Density inequalities against level counting for Bh

In atomic units and in the continuum, 107 electrons around a fixed charge 107 have H = Σ (pᵢ²/2 − 107/rᵢ) + Σ 1/rᵢⱼ, with 5671 pairs. Bound the lowest energy E.

Final and intermediate bounds are rounded outwards (lower ones down, upper ones up) unless marked ≈, with the constant K rounded down. Gaps come from the printed bounds.

1. No repulsion. The kinetic energy at density ρ is at least K∫ρ^(5/3) (Lieb–Thirring), with K = 2.23 (Frank, Hundertmark, Jex and Nam), and Kρ^(5/3) − Wρ ≥ −cW₊^(5/2) with c = 0.4(0.6/K)^(3/2). Here c ≤ 0.0559. Write 107/r = W + 107/0.43, so that W > 0 only for r < 0.43 and ∫W₊^(5/2) = (5π²/4)·107^(5/2)·√0.43 ≤ 958100. Then E ≥ −0.0559·958100 − 107·107/0.43 ≥ −80190.

2. Screening. By Lieb and Oxford, Σ 1/rᵢⱼ averages at least the Hartree energy D less 1.68∫ρ^(4/3). Since 1.68ρ^(4/3) ≤ 0.05ρ^(5/3) + 0.84²ρ/0.05, that costs 0.84²·107/0.05 ≤ 1510 and leaves K = 2.18, with c ≤ 0.0578. By convexity D ≥ ∫ρu/r − ½∫u′²dr for any u(r) with u(0) = 0.
Take u = 107 − 107(1 − x)² for x = r/0.39 below 1, and u = 107 beyond. Then (107 − u)/r = W, with W = 107(1 − x)²/r inside and W = 0 outside.
½∫u′²dr = (107²·4/3)/0.78 ≤ 19580 and ∫W₊^(5/2) = 4π·(512/693)·107^(5/2)·√0.39 ≤ 686700, so
E ≥ −0.0578·686700 − 19580 − 1510 ≥ −60790.
With u = 107 − 107/(1 + 4r)² the potential left over has rW = 107/(1 + 4r)².
½∫u′²dr = 2·107²·4/5 ≤ 18320 and ∫W₊^(5/2) = (35π²/32)·107^(5/2)/√4 ≤ 639300, so
E ≥ −0.0578·639300 − 18320 − 1510 ≥ −56790.

3. Counting levels instead. Without repulsion the electrons fill the shells −11449/(2n²) as 2, 8, 18, 32, 47, and E ≥ −(11449/2)·(2 + 8/4 + 18/9 + 32/16 + 47/25) ≥ −56560.

4. A trial state. For this bound, take the filling 1s² 2p⁶ 2s² 3d¹⁰ 3s² 3p⁶ 4f¹⁴ 4s² 4p⁶ 4d¹⁰ 5g¹⁸ 5s² 5p⁶ 5d¹⁰ 5f¹¹, which needn't be the atom's own. Average over determinants and drop exchange. By Newton's theorem each pair repels by at most ⟨1/r⟩ of its later member, so each subshell sees a point charge Z* and can be hydrogenic. Within a nodeless one there is a further factor 1 − C(4n, 2n)/16ⁿ, at most 5/8 for 1s, 0.73 for 2p, 0.78 for 3d, 0.81 for 4f and 0.83 for 5g. Some combination of hydrogenic 4f and 5f is orthogonal to the 4f already chosen, and serves as 5f with energy at most −Z*²/50; likewise for 2s, 3s, 3p, 4s, 4p, 4d, 5s, 5p and 5d.
1s²: Z* = 107 − 5/16 = 106.6875, energy −2·106.6875²/2 ≤ −11382
2p⁶: Z* = 107 − 2 − 2.5·0.73 = 103.175, energy −6·103.175²/8 ≤ −7983
2s²: Z* = 107 − 8 − 0.5 = 98.5, energy −2·98.5²/8 ≤ −2425
3d¹⁰: Z* = 107 − 10 − 4.5·0.78 = 93.49, energy −10·93.49²/18 ≤ −4855
3s²: Z* = 107 − 20 − 0.5 = 86.5, energy −2·86.5²/18 ≤ −831
3p⁶: Z* = 107 − 22 − 2.5 = 82.5, energy −6·82.5²/18 ≤ −2268
4f¹⁴: Z* = 107 − 28 − 6.5·0.81 = 73.735, energy −14·73.735²/32 ≤ −2378
4s²: Z* = 107 − 42 − 0.5 = 64.5, energy −2·64.5²/32 ≤ −260
4p⁶: Z* = 107 − 44 − 2.5 = 60.5, energy −6·60.5²/32 ≤ −686
4d¹⁰: Z* = 107 − 50 − 4.5 = 52.5, energy −10·52.5²/32 ≤ −861
5g¹⁸: Z* = 107 − 60 − 8.5·0.83 = 39.945, energy −18·39.945²/50 ≤ −574
5s²: Z* = 107 − 78 − 0.5 = 28.5, energy −2·28.5²/50 ≤ −32
5p⁶: Z* = 107 − 80 − 2.5 = 24.5, energy −6·24.5²/50 ≤ −72
5d¹⁰: Z* = 107 − 86 − 4.5 = 16.5, energy −10·16.5²/50 ≤ −54
5f¹¹: Z* = 107 − 96 − 5 = 6, energy −11·6²/50 ≤ −7.9
The sum is −34668.9, and rounding up, E ≤ −34660.

Result: −56560 ≤ E ≤ −34660. Relative to the trial state's total binding, 34660, the gaps are 131% (Lieb–Thirring), 75.4% (quadratic screening), 63.8% (algebraic screening) and 63.2% (bare shells). A numerical mean field gives −36730 (uncertified), 19830 above the lower bound and 2070 below the upper. Steps 1 and 3 bound the same operator, and step 1 is 23630 lower. With its radius retuned it scales as 1/K, so the semiclassical K = 2.871 would give −80190·2.23/2.871 ≈ −62300. Screening wins back 23400, which is less than that loss of 23630.